Which of these steps are valid? Checking proposed lower bounds for the ¹P° energy of Ar¹²⁺

In Ar¹²⁺, N = 6 electrons move around a fixed nucleus of charge Z = 18. In atomic units their nonrelativistic Hamiltonian is H = Σ h_i + Σ 1/r_ij, with h = −½∇² − Z/r and the second sum over the 15 pairs. We bound E, the lowest energy with total spin S = 0, orbital angular momentum L = 1 and odd parity, in the continuum and not just in a basis set. H conserves those and the z components of S and L, so we fix them all. States and levels of H always mean those of this sector. Working is shown rounded, but the final bounds have been verified in interval arithmetic from the exact integrals. Bounds on E are rounded outwards, and other bounds may be too. Some working uses unrounded values, so its last digits may not match, and a number printed as zero may only be small.

Shells and pairs
The levels of h are −Z²/2n², which is −162 for the K shell (1s) and −40.5 for the L shell (2s and 2p). Call everything orthogonal to them external, or X. There h ≥ −Z²/18 = −18.0. The lowest occupation of the shells is K²L⁴, with a one-electron energy of −(3/2)Z² = −486. Its only ¹P° term comes from the configuration 1s² 2s 2p³. Call it Φ. Here are the hydrogenic pair states, with the mean number of pairs that Φ has in each.
pair | number | ⟨r₁₂⟩ | ⟨1/r₁₂⟩
1s² ¹S | 1 | 0.1215 | 11.25
1s2s ¹S | 1/2 | 0.3428 | 4.173
1s2s ³S | 3/2 | 0.3479 | 3.383
1s2p ¹P° | 3/2 | 0.2838 | 4.678
1s2p ³P° | 9/2 | 0.2990 | 4.063
2s² ¹S | 0 | 0.4703 | 2.707
2s2p ¹P° | 3/2 | 0.3737 | 3.445
2s2p ³P° | 3/2 | 0.4948 | 2.391
2p² ¹S | 2/3 | 0.3796 | 3.902
2p² ³P | 3/2 | 0.4010 | 2.953
2p² ¹D | 5/6 | 0.3924 | 3.333
The pairs 2s² ¹S and 2p² ¹S have the same symmetry. The element between them is 0.1049 for r₁₂.

The upper bound
Summed over the pairs, the repulsion is 11.25 + (1/2)·4.173 + (3/2)·3.383 + (3/2)·4.678 + (9/2)·4.063 + (3/2)·3.445 + (3/2)·2.391 + (2/3)·3.902 + (3/2)·2.953 + (5/6)·3.333 = 62.3, so the hydrogenic state has the energy −423.7. With Z − q in place of Z in its orbitals, it has −(3/2)(Z² − q²) + 3.460(Z − q). That is least at q = 1.15, and gives E ≤ −425.7. Hydrogenic orbitals with the separate charges 17.6 for 1s, 16.3 for 2s and 15.3 for 2p, made orthogonal in order of n, give E ≤ −427.1.

A valid lower bound to start from
Bazley's inequality says that 1/r₁₂ ≥ Π(Π r₁₂ Π)⁻¹Π for any projector Π on pair states. For each pair we may choose Π according to where the other electrons are, since that commutes with everything that acts on the pair. Take Π to project on the KK, KL or LL pair states, whichever makes the number of K electrons 2. The resulting Hamiltonian conserves the occupation of the shells. With two K electrons, each pair within the K and L shells keeps a repulsion of 1/⟨r₁₂⟩. The exception is 2s² ¹S with 2p² ¹S, whose 2 × 2 matrix has to be inverted. That gives them 2.266 and 2.808, with −0.6261 between them. All other pairs keep nothing.

Φ keeps a repulsion of 8.229 + (1/2)·2.917 + (3/2)·2.875 + (3/2)·3.524 + (9/2)·3.345 + (3/2)·2.676 + (3/2)·2.021 + (2/3)·2.808 + (3/2)·2.494 + (5/6)·2.548 = 49.1, which gives an energy of −436.9. Each other occupation that occurs in the sector has a floor under its energy.
occupation | one-electron energy ≥ | lowest term | repulsion kept | floor
K²L³X | −463.5 | 1s² 2s² 2p with 1s² 2p³ ²P° | 33.1 | −430.4
K²L²X² | −441.0 | 1s² 2s² with 1s² 2p² ¹S | 21.9 | −419.1
Of the remaining occupations that symmetry doesn't rule out, K²LX³ has the lowest floor, −404.5.
So −436.9 ≤ E ≤ −427.1. Here, as exercises, are some proposals for other steps that a proof might take. We set them knowing the answers, and any of them may be wrong on purpose. An operator inequality has to hold in every state, so one test function can refute it, but only an argument can confirm it.

Proposal 1
Replace the repulsion by a simpler function, with 1/r₁₂ ≥ 6.2 − 8.8r₁₂.
Check: The function 1/r + 8.8r is least at r = 1/√8.8 = 0.337, where it is 5.93. That has to be at least 6.2, so the step is false. Summed over the pairs of Φ, the right side has the mean 15·6.2 − 8.8·5.07 = 48.4, against the 49.1 that Bazley's inequality keeps.

Proposal 2
Use Onsager's inequality, Σ 1/r_ij ≥ Σ (w∗σ)(r_i) − ½∫σ(w∗σ) − Nw(0)/2 for any charge σ, with w(r) = 1/max(r, 0.072).
Check: This w is at most 1/r. The argument also needs the w-energy of the electrons minus σ to be nonnegative, so the Fourier transform of w must be nonnegative. This w is the potential of a charged sphere, with the transform (4π/k²) sin(0.072k)/(0.072k). That is negative at k = 63, so the argument is false.

Proposal 3
Keep part of the repulsion in all the other pair states too. With ψ = 1s2p ³P°, V = 1/r₁₂ and Q = 1 − |ψ⟩⟨ψ|, use V ≥ 2.91|ψ⟩⟨ψ| + 0.5QVQ.
Check: Bazley's loss Δ = 4.063 − 1/0.2990 = 0.718 is a Schur complement: it is what the coupling QVψ costs when all of QVQ is there to resist it. With only 0.5 of QVQ left, the cost is Δ/0.5 = 1.44, and it is reached by f = [1 + c(r₁₂ − ⟨r₁₂⟩)]ψ with c = 1/(0.5⟨r₁₂⟩) = 6.69. So ψ can keep up to 2.627, and the step is false.

Proposal 4
Give both ψ = 2p² ¹D and the excited pair ψ′ = 2p3p ¹D some repulsion, with 1/r₁₂ ≥ 2|ψ⟩⟨ψ| + 1.1|ψ′⟩⟨ψ′|.
Check: The mean distances are 0.3924 and 0.7386, whose inverses are 2.55 and 1.35, so each term would be valid alone. But the two states have the same symmetry, and r₁₂ has an element of size 0.107 between them. The sum is valid exactly if the 2 × 2 matrix of r₁₂ is at most diag(1/2, 1/1.1). The diagonal margins are 0.108 and 0.171, and their geometric mean, 0.135, has to be at least that element. So the step is valid. The second coefficient could go up to 1.18.

Proposal 5
Turn a pair term into a one-electron term. If there are n L electrons, the number of pairs among them is at least 3n − 6.
Check: There are n(n − 1)/2 pairs. In Φ that is 6, against 6. Completing the square for any real n would need the constant 3.5²/2 = 6.125. But n is a whole number, and 3n − n(n − 1)/2 is then at most 6, which it reaches at n = 3. So the step is valid.

Proposal 6
Use the screened 2p orbitals of charge 15.3, with projector p, in place of the hydrogenic ones. For l = 1, bound the one-electron operator by h ≥ −42.45p − 26(1 − p).
Check: In the screened orbital itself ⟨h⟩ = −39.59, so no harm shows there. But h couples it to other orbitals. Its squared overlap with the true 2p is [4·15.3·18/33.3²]⁵ = 0.9676. In the true orbital the left side is −40.50, and the right side is −42.45·0.9676 − 26·0.0324 = −41.92. To find a valid coefficient, note that h + 26 has one negative level with l = 1, and that the next level of h is −18.00. So the mean of its inverse in the screened orbital is at most G = −0.9676/14.50 + 0.0324/8.00 = −0.06267. Since that is negative, h + 26 ≥ p/G. Any coefficient of p up to −26 + 1/G = −41.96 is therefore valid, and so is the step.